CH₃ torsion in 3-methylcyclopentanone: the A–E splitting

The CH₃ group of 3-methylcyclopentanone (SMILES CC1CCC(=O)C1), in one puckered conformation, turns about its C–C bond. In cm⁻¹, on 2π-periodic functions,

H = −5.45 d²/dφ² + V, V = 1212(1 − cos 3φ)/2 + 11(1 − cos 6φ)/2.

V was fitted to MP2/def2-TZVP energies along a relaxed scan, and F = 5.45 comes from the reduced moment of inertia; the rounded numbers define H.

H mixes the waves exp(imφ) only within a class of m modulo 3. Let E_A and E_E be the lowest levels for m ≡ 0 and m ≡ 1, and bound δ = E_E − E_A. All claims are about this model, not about experiment.

Bounds, including derived ones, are rounded outwards (lower ones down, upper ones up). Widths, ratios and the difference of two Ritz values come from the printed numbers.

With c = cos 3φ, V = 617 − 606c − 11c² ≥ 0. The positive function exp(bc) has local energy Hψ/ψ = V + 49.05(bc − b²(1 − c²)). At b = 2.4 that is 334.472 − 488.28c + 271.528c², least at c = 0.899, so by Barta's inequality both levels are at least 114.95.

In plane waves the diagonal is 5.45m² + 611.5, and m is coupled to m ± 3 by −303 and to m ± 6 by −2.75. For E_E keep the 5 waves m = −5, −2, 1, 4, 7, whose diagonal entries are 747.75, 633.3, 616.95, 698.7, 878.55. The lowest eigenvector of this block is about (0.277, 0.553, 0.627, 0.438, 0.181), and gives E_E ≤ 136.1.

Since V ≥ 0 and E_E ≤ 136.1, on the omitted waves H − E_E is at least the diagonal matrix 5.45m² − 136.1, which is 212.7 at m = −8, 408.9 at m = 10, 523.35 at m = −11 and 784.95 at m = 13, and larger beyond. Eliminating them (a Schur complement) therefore takes at most Σₘ H_am H_mb/(5.45m² − 136.1) from the block, as a matrix in a and b. The corners lose 303²/212.7 + 2.75²/523.35 = 431.65 at m = −5 and 303²/408.9 + 2.75²/784.95 = 224.54 at m = 7; the off-diagonal entries beside them lose 3.92 and 2.04, and the diagonal loses 0.0356 at m = −2 and 0.0185 at m = 4. With 43.7 subtracted from its diagonal, the lowered block has the positive pivots 272.4, 243.8, 188.8, 157.6, 2.5. So E_E ≥ 43.7.

Keeping more waves of least |m| in each class gives (fewer than 3 do not bound δ, and are left out):

waves | E_A | E_E | δ | width/final δ | time
3 | ≤ 205.6 | ≤ 209.9 | no bound | – | 3 ms
5 | [84.5, 134.0] | [43.7, 136.1] | [−91, 52] | 2.7×10⁷ | 20 ms
7 | [119.3, 122.0] | [118.4, 122.4] | [−3.6, 3.1] | 1300000 | 30 ms
9 | [120.612, 120.712] | [120.58, 120.76] | [−0.14, 0.15] | 55000 | 50 ms
11 | [120.6471, 120.6496] | [120.6464, 120.6512] | [−0.0032, 0.0041] | 1400 | 70 ms
13 | [120.647751, 120.647789] | [120.647746, 120.647829] | [−5×10⁻⁵, 8×10⁻⁵] | 24 | 90 ms
15 | [120.64775942, 120.64775979] | [120.64776463, 120.64776556] | [4.8×10⁻⁶, 6.2×10⁻⁶] | 0.26 | 100 ms
17 | [120.6477594853, 120.6477594878] | [120.6477647940, 120.6477648010] | [5.3062×10⁻⁶, 5.3157×10⁻⁶] | 0.0018 | 200 ms
19 | [120.647759485659, 120.647759485672] | [120.647764794986, 120.647764795023] | [5.309314×10⁻⁶, 5.309364×10⁻⁶] | 9.4×10⁻⁶ | 200 ms

With 3 waves the omitted floor, 196.2 at |m| = 6, is not above the rounded upper bound 205.6, so E_A has no Schur bound. Barta's bound misses E_A by 5.7, or 1100000 times δ, and the Schur bound overtakes it with 7 waves. The two levels' brackets separate with 15 waves. The difference of two Ritz values is no bound: with 13 waves it is 4.0×10⁻⁵. For 3-methylcyclopentanone the splitting is 159.16 to 159.18 kHz, 9.74×10⁻⁷ of the free rotor's value 5.45 cm⁻¹.

Changing one thing at a time:

change | waves | E_A | δ | lower end/5.309314×10⁻⁶
CD₃ (F = 2.81) | 25 | [87.341, 87.342] | [1.772×10⁻⁹, 1.773×10⁻⁹] | 0.000334
CT₃ (F = 1.93) | 29 | [72.638, 72.639] | [5.136×10⁻¹², 5.137×10⁻¹²] | 9.67×10⁻⁷
cos 6φ term dropped | 19 | [118.76, 118.77] | [5.75400×10⁻⁶, 5.75403×10⁻⁶] | 1.08
coefficient 1212 lowered to 1000 | 17 | [109.62, 109.63] | [2.817×10⁻⁵, 2.818×10⁻⁵] | 5.31
coefficient 1212 raised to 1400 | 21 | [129.65, 129.66] | [1.346×10⁻⁶, 1.347×10⁻⁶] | 0.254

Without the term in cos 6φ H is Mathieu's operator with q = 1212/49.05 ≈ 24.7095. The deep-well formula 294.3·√(2/π)·q^(3/4)·exp(−4√q) gives 6.027×10⁻⁶, which is 1.05 times the certified 5.75400×10⁻⁶.

Gaps and ratios use the printed bounds unless stated. Intermediate decimals and uncertified values are each rounded from full precision. The final splitting is the row with 19 waves.